A particle in a convex hexagon

The vertices are A(2, 0), B(5, 0), C(9, 3), D(6, 4), E(3, 4) and F(0, 1). Bound the lowest eigenvalue λ of the continuum −∇² with hard walls.

Bounds are rounded outwards (lower ones down, upper ones up), and mean energies are rounded up. Gaps and errors come from the printed bounds.

Each side has a linear function d that vanishes on it, and a point's distance from it is d/|∇d|.

side | function | length | value at (4, 2) | length/distance
AB | d₁ = y | 3 | 2 | 3/2
BC | d₂ = 4y + 15 − 3x | 5 | 11 | 25/11
CD | d₃ = 18 − x − 3y | √10 | 8 | 5/4
DE | d₄ = 4 − y | 3 | 2 | 3/2
EF | d₅ = x + 1 − y | 3√2 | 3 | 2
FA | d₆ = x + 2y − 2 | √5 | 6 | 5/6

The area is S = 23, the perimeter P = 20.641, and the last column adds up to Q = 9.3561. As d₁ + d₄ = 4, the inradius is R ≤ 4/(1 + 1) ≤ 2.000. With j = 2.4048255… the first zero of J₀, the classical inequalities for convex regions give:

name | inequality | bound
Hersch | λ ≥ (π/2R)² | 0.6168
Makai | λ ≥ (πP/4S)² | 0.4968
Faber–Krahn | λ ≥ πj²/S | 0.7899
Pólya–Szegő | λ ≤ j²Q/2S | 1.177
Pólya | λ ≤ (πP/2S)² | 1.988

Next, |∇ψ|² = (1/5)(∂xψ + 2∂yψ)² + (1/5)(2∂xψ − ∂yψ)². The longest chords in these directions are 2×(1, 2) (between D and (4, 0)) and (11/5)×(2, −1) (between E and (37/5, 9/5)). On a chord t×v, the squared derivative along v costs at least π²/t², so λ ≥ π²(1/20 + 5/121) ≥ 0.9013.

Barta's bound is the infimum of −∇²φ/φ for a positive φ. With φ = d₁^0.1 d₂^0.9 d₃^0.9 d₄^0.1 d₅^0.9 d₆^0.9 that ratio is

0.09/d₁² + 2.25/d₂² + 0.9/d₃² + 0.09/d₄² + 0.18/d₅² + 0.45/d₆² − 0.72/(d₁d₂) + 0.54/(d₁d₃) + 0.02/(d₁d₄) + 0.18/(d₁d₅) − 0.36/(d₁d₆) + 14.58/(d₂d₃) + 0.72/(d₂d₄) + 11.34/(d₂d₅) − 8.1/(d₂d₆) − 0.54/(d₃d₄) − 3.24/(d₃d₅) + 11.34/(d₃d₆) − 0.18/(d₄d₅) + 0.36/(d₄d₆) + 1.62/(d₅d₆).

Exact Bernstein coefficients on 23 triangles show it to be at least 0.69. At (4, 2.2), where d = (2.2, 11.8, 7.4, 1.8, 2.8, 6.4), it is 0.6924. This bound is below Faber–Krahn's.

Crouzeix–Raviart elements prove λ₂ ≥ 1.86, so Temple's bound is mean − variance/(1.86 − mean). The trial states are d₁d₂d₃d₄d₅d₆ times a polynomial. The mean energy and variance below belong to the polynomial that is best for Temple, and Rayleigh's upper bound has its own.

degree | terms | mean | variance | Temple | Rayleigh | gap/Rayleigh | time
0 | 1 | 1.134 | 1.07 | no bound | 1.134 | – | 7 ms
1 | 3 | 1.115 | 0.934 | no bound | 1.111 | – | 8 ms
2 | 6 | 1.028 | 0.641 | 0.257 | 1.013 | 75% | 10 ms
4 | 15 | 1.0229 | 0.4041 | 0.5401 | 0.9984 | 46% | 20 ms
6 | 28 | 1.0301 | 0.2945 | 0.6752 | 0.9956 | 32% | 30 ms
8 | 45 | 1.0306 | 0.2506 | 0.7284 | 0.9941 | 27% | 50 ms

Lehmann–Goerisch with 841 quintic finite-element functions gives 0.9926694 ≤ λ ≤ 0.9926710. Measured from the latter, Temple's error at degree 8 is about 180 times Rayleigh's. At D, with 161.6°, ψ grows as r^1.11, but these polynomials as r².